Inner projections for two particles on a sphere, with softened dipolar repulsion

Two spin-½ fermions on the surface of a sphere in ℝ³ have H = −½(∇₁² + ∇₂²) + V, with V = 8/(1 + r³) along the chord r, for unit radius. E is the lowest level of symmetry ³D°, whose states are functions of r times (x₁y₂ − x₂y₁)(z₁ + z₂) + (x₁z₂ − x₂z₁)(y₁ + y₂).

Bounds are rounded outwards (lower ones down, upper ones up). Gaps come from the printed numbers.

Write the state as f(r) times the free state with orbital momenta 1 and 2. On f, H = 4 + K + V, and means ⟨…⟩ have the weight r³(4 − r²)² on [0, 2]. Here Krᵏ = ¼k(k + 8) rᵏ − k(k + 2) rᵏ⁻², so Kr² = −8 + 5r² and Kr³ = −15r + (33/4)r³. Its levels are 0, 5, 12, … ⟨Krᵏ⟩ = 0 and ⟨r⟩ = 128/105 give ⟨r²⟩ = 8/5, ⟨r³⟩ = 512/231, ⟨r⁴⟩ = 16/5, ⟨r⁵⟩ = 2048/429, ⟨r⁶⟩ = 256/35, ⟨r⁷⟩ = 8192/715, ⟨r⁸⟩ = 128/7 and ⟨r⁹⟩ = 32768/1105.

Schwarz's inequality gives V ≥ |g⟩⟨g|/⟨g²/V⟩ for any g. Choosing g = (K − ε)f makes this weaker repulsion solvable: it lifts as many of K's levels above ε as the quadratic form G = ⟨fg⟩ + ⟨g²/V⟩ has negative directions. Try f = 1, with Kf = 0 and 1/V = (1 + r³)/8:
⟨(1 + r³)f²⟩ = ⟨1 + r³⟩ = 1 + 512/231 = 743/231.
So G = (743/1848)ε² − ε, negative from 0 to 2.487. Hence E − 4 ≥ 2.487.

At ε = 2.761, one level must be lifted:
f = 1 + 0.96r² − 0.11r³
g = −10.441 + 1.65r + 2.14944r² − 0.60379r³
⟨fg⟩ ≈ ⟨−10.441 + 1.65r − 7.87392r² + 2.12872r³ + 1.88196r⁴ − 0.816077r⁵ + 0.0664169r⁶⟩ ≈ −13.6974
⟨g²/V⟩ ≈ ⟨13.6268 − 4.30691r − 5.27026r² + 16.0895r³ − 3.97846r⁴ − 5.59472r⁵ + 2.50826r⁶ + 0.328448r⁷ − 0.324453r⁸ + 0.0455703r⁹⟩ ≈ 13.6937.
G ≈ −0.0037 < 0, so E − 4 ≥ 2.761. Bazley's projection on 1, 2, 4, 8 and 16 of K's eigenfunctions gives 2.487, 2.7575, 2.76214, 2.76240541 and 2.762405846.

Building f from the first n of 1, r², r³, …, with Rayleigh–Ritz in the same, encloses E − 4. Gaps are relative to V's shift of this level, about 2.76.
n | lower | upper | gap | time
2 | 2.7575 | 2.7634 | 0.21% | 9 ms
3 | 2.76167 | 2.76256 | 0.032% | 10 ms
4 | 2.76225 | 2.76243 | 0.0065% | 20 ms
6 | 2.7624001 | 2.7624062 | 0.00022% | 20 ms
8 | 2.762405804 | 2.762405849 | 1.6×10⁻⁶% | 30 ms
So, with Bazley's lower bound, 6.762405846 ≤ E ≤ 6.762405849.